Bazley's bounds for two charged anyons with statistics parameter 2/3 in a trap

Two anyons in a plane gain the phase exp(iπα), α = 2/3, on exchange, and their wavefunction vanishes at contact. They have H = ½(p₁² + p₂² + r₁² + r₂²) + V in oscillator units, with V = 2/r at distance r. E is the lowest level with relative angular momentum −2 + α and an unexcited centre of mass.

Bounds are rounded outwards (lower ones down, upper ones up). Gaps and other percentages come from the printed numbers.

Write the state as f(r) times the free r^(4/3) exp(−r²/4). On f, H = 10/3 + K + V, and means ⟨…⟩ have the weight r^(11/3) exp(−r²/2). Here Krᵏ = k rᵏ − k(k + 8/3) rᵏ⁻², so Kr² = −28/3 + 2r² and Kr⁴ = −(80/3)r² + 4r⁴. ⟨Krᵏ⟩ = 0 and ⟨r⟩ = μ = √2 Γ(17/6)/Γ(7/3) ≈ 2.048363 give ⟨r⁻¹⟩ = (3/11)μ, ⟨r²⟩ = 14/3, ⟨r³⟩ = (17/3)μ, ⟨r⁴⟩ = 280/9, ⟨r⁵⟩ = (391/9)μ, ⟨r⁶⟩ = 7280/27, ⟨r⁷⟩ = (11339/27)μ, ⟨r⁸⟩ = 232960/81 and ⟨r⁹⟩ = (396865/81)μ.

K has eigenfunctions f₀ = 1, f₁ = 1 − (3/14)r² and f₂ = 1 − (3/7)r² + (9/280)r⁴, at 0, 2 and 4, and ⟨f₁²⟩ = ⟨1 − (3/7)r² + (9/196)r⁴⟩ = 1 − 2 + 10/7 = 3/7 and ⟨f₂²⟩ = ⟨1 − (6/7)r² + (243/980)r⁴ − (27/980)r⁶ + (81/78400)r⁸⟩ = 1 − 4 + 54/7 − 52/7 + 104/35 = 9/35. If P projects on the first n, Schwarz's inequality gives Bazley's V ≥ P(PV⁻¹P)⁻¹P. K plus this smaller operator is an n × n matrix with all other levels untouched, so its levels are lower bounds. V⁻¹ = r/2 needs
⟨f₀|r|f₀⟩ = ⟨r⟩ = μ
⟨f₀|r|f₁⟩ = ⟨r − (3/14)r³⟩ = μ − (17/14)μ = −(3/14)μ
⟨f₁|r|f₁⟩ = ⟨r − (3/7)r³ + (9/196)r⁵⟩ = μ − (17/7)μ + (391/196)μ = (111/196)μ
⟨f₀|r|f₂⟩ = ⟨r − (3/7)r³ + (9/280)r⁵⟩ = μ − (17/7)μ + (391/280)μ = −(9/280)μ
⟨f₁|r|f₂⟩ = ⟨r − (9/14)r³ + (243/1960)r⁵ − (27/3920)r⁷⟩ = μ − (51/14)μ + (10557/1960)μ − (11339/3920)μ = −(117/784)μ
⟨f₂|r|f₂⟩ = ⟨r − (6/7)r³ + (243/980)r⁵ − (27/980)r⁷ + (81/78400)r⁹⟩ = μ − (34/7)μ + (10557/980)μ − (11339/980)μ + (11339/2240)μ = (6381/15680)μ.
Normalized, V⁻¹ ≈ [[1.024, −0.3352, −0.06492], [−0.3352, 1.353, −0.4604], [−0.06492, −0.4604, 1.621]], which is inverted before rounding.
n = 1 gives the level 2/(μ) ≈ 0.976 < 2, so E − 10/3 ≥ 0.976.
For n = 2, inverting and adding K gives [[1.0625, 0.2632], [0.2632, 2.8041]], with lowest eigenvalue 1.9333 − √(0.8708² + 0.2632²) ≈ 1.024 < 4, so E − 10/3 ≥ 1.023.
For n = 3, inverting and adding K gives [[1.088, 0.315, 0.133], [0.315, 2.909, 0.271], [0.133, 0.271, 4.699]], with lowest eigenvalue 1.033 < 6, so E − 10/3 ≥ 1.032.

From above, ⟨1/r − (3/14)r⟩ = (3/11)μ − (3/14)μ = (9/154)μ and ⟨1/r − (3/7)r + (9/196)r³⟩ = (3/11)μ − (3/7)μ + (51/196)μ = (225/2156)μ give the Ritz matrix [[1.1173, 0.3657], [0.3657, 2.9976]], with lowest eigenvalue 2.05745 − √(0.94015² + 0.3657²) ≈ 1.049. Here are the bounds on E − 10/3, with gaps relative to V's shift of this level, about 1.04.
n | lower | upper | gap
1 | 0.976 | 1.118 | 14%
2 | 1.023 | 1.049 | 2.5%
4 | 1.0364 | 1.0428 | 0.62%
8 | 1.0401 | 1.0419 | 0.17%
16 | 1.04119 | 1.04165 | 0.044%
32 | 1.04149 | 1.04162 | 0.013%
The last step divides the gap by 0.044/0.013 ≈ 3.4 ≈ 2^1.8, and 92% of the rest is the lower bound's, measured from the middle of the final enclosure. Even functions miss the cusp f′(0)/f(0) = 6/11. Inner projections and Rayleigh–Ritz on 4 powers of r, odd ones included (10 ms), give 1.0416097188 ≤ E − 10/3 ≤ 1.0416097267. Altogether 4.3749430521 ≤ E ≤ 4.3749430601.